The fourth gap of the optical superlattice −1.5 cos 2x − 1.5 cos 4x

An atom on the infinite line has H = −d²/dx² + V with V = −1.5 cos 2x − 1.5 cos 4x, of period π, in recoil units. Bound the gap between bands 4 and 5.

Bounds are rounded outwards (lower ones down, upper ones up). Percentages, and bounds on the gap for this V, come from the printed numbers.

V is even, so by Floquet theory gap n lies between the levels aₙ and bₙ that grow out of cos nx and sin nx. Here they are a₄ and b₄, of period π. Adding the amplitudes gives V ≥ v = −3.

a₄ is the third level among 1, cos 2x, cos 4x, …, where
V × 1 = −1.5 cos 2x − 1.5 cos 4x
V cos 2x = −0.75 − 0.75 cos 2x − 0.75 cos 4x − 0.75 cos 6x
V cos 4x = −0.75 − 0.75 cos 2x − 0.75 cos 6x − 0.75 cos 8x
V cos 6x = −0.75 cos 2x − 0.75 cos 4x − 0.75 cos 8x − 0.75 cos 10x
V cos 8x = −0.75 cos 4x − 0.75 cos 6x − 0.75 cos 10x − 0.75 cos 12x
Twice the mean of f(H − E)g, for f and g up to cos 8x, is the matrix

  [−2E, −1.5, −1.5, 0, 0]
  [−1.5, 3.25 − E, −0.75, −0.75, 0]
  [−1.5, −0.75, 16 − E, −0.75, −0.75]
  [0, −0.75, −0.75, 36 − E, −0.75]
  [0, 0, −0.75, −0.75, 64 − E]

At E = 16.06846 its pivots in Gaussian elimination (exact in sign) are −32.1, −12.7, 0.0378, 6.65 and −0.0180. As three are negative, min–max gives a₄ < 16.06846. On the omitted waves H − E ≥ q² + v − E, where q ≥ 10 is the wave number. So the Schur complement is at least the matrix minus Σ uuᵀ/(q² + v − E), with u each wave's column of couplings. For the lower bound take E = 16.06843:

omitted | u | denominator
cos 10x | (0, 0, 0, −0.75, −0.75) | 100 − 3 − 16.06843 = 80.93157
cos 12x | (0, 0, 0, 0, −0.75) | 144 − 3 − 16.06843 = 124.93157

The entries that change are
(4, 4): 19.93157 − 0.5625/80.93157 ≈ 19.924620
(4, 5): −0.75 − 0.5625/80.93157 ≈ −0.756950
(5, 5): 47.93157 − 0.5625/80.93157 − 0.5625/124.93157 ≈ 47.920117

The pivots become −32.1, −12.7, 0.0379, 6.65 and 0.0201. As only two are negative, a₄ ≥ 16.06843.

b₄ is the second level among sin 2x, sin 4x, sin 6x, …, where
V sin 2x = 0.75 sin 2x − 0.75 sin 4x − 0.75 sin 6x
V sin 4x = −0.75 sin 2x − 0.75 sin 6x − 0.75 sin 8x
V sin 6x = −0.75 sin 2x − 0.75 sin 4x − 0.75 sin 8x − 0.75 sin 10x
V sin 8x = −0.75 sin 4x − 0.75 sin 6x − 0.75 sin 10x − 0.75 sin 12x
V sin 10x = −0.75 sin 6x − 0.75 sin 8x − 0.75 sin 12x − 0.75 sin 14x
Up to sin 10x the matrix is

  [4.75 − E, −0.75, −0.75, 0, 0]
  [−0.75, 16 − E, −0.75, −0.75, 0]
  [−0.75, −0.75, 36 − E, −0.75, −0.75]
  [0, −0.75, −0.75, 64 − E, −0.75]
  [0, 0, −0.75, −0.75, 100 − E]

At E = 16.01291 its pivots are −11.3, 0.0370, 6.80, 0.0432 and −49.0. As two are negative, b₄ < 16.01291. For the lower bound take E = 16.0129:

omitted | u | denominator
sin 12x | (0, 0, 0, −0.75, −0.75) | 144 − 3 − 16.0129 = 124.9871
sin 14x | (0, 0, 0, 0, −0.75) | 196 − 3 − 16.0129 = 176.9871

The entries that change are
(4, 4): 47.9871 − 0.5625/124.9871 ≈ 47.982600
(4, 5): −0.75 − 0.5625/124.9871 ≈ −0.754500
(5, 5): 83.9871 − 0.5625/124.9871 − 0.5625/176.9871 ≈ 83.979421

The pivots become −11.3, 0.0370, 6.81, 0.0770 and 9.16. As only one is negative, b₄ ≥ 16.0129.

So 0.05552 ≤ a₄ − b₄ ≤ 0.05556. With other numbers of waves in each sector:

waves | b₄ | a₄ | uncertainty/gap | time
3 | [16.012, 16.026] | [16.064, 16.107] | 103% | 3 ms
4 | [16.012901, 16.012922] | [16.067, 16.081] | 25% | 2 ms
5 | [16.0129021, 16.0129035] | [16.068435, 16.068456] | 0.040% | 2 ms
6 | [16.01290221, 16.01290222] | [16.0684358, 16.0684371] | 0.0024% | 3 ms
7 | [16.01290221, 16.01290222] | [16.06843587, 16.06843588] | 3.6×10⁻⁵% | 3 ms

The gap therefore lies in [0.05553365, 0.05553367].

Perturbatively, a₄ − b₄ is about twice the amplitude for scattering from wave number −4 to 4. Keeping only forward steps:
−4 → −2 → 0 → 2 → 4: (−0.75)×(−0.75)×(−0.75)×(−0.75)/(12×16×12) ≈ 0.0001373
−4 → −2 → 0 → 4: (−0.75)×(−0.75)×(−0.75)/(12×16) ≈ −0.002197
−4 → −2 → 2 → 4: (−0.75)×(−0.75)×(−0.75)/(12×12) ≈ −0.002930
−4 → 0 → 2 → 4: (−0.75)×(−0.75)×(−0.75)/(16×12) ≈ −0.002197
−4 → 0 → 4: (−0.75)×(−0.75)/16 ≈ 0.03516
Twice their sum is about 0.0559, which is 1.01 times the true value.

Changing one amplitude:

amplitude of cos 4x | a₄ − b₄
1.5 | [0.0845, 0.0846]
0 | [0.000273, 0.000274]
−0.75 | [0.0104, 0.0105]
−1.5 | [0.0555, 0.0556]
−3 | [0.247, 0.248]
−4.5 | [0.567, 0.568]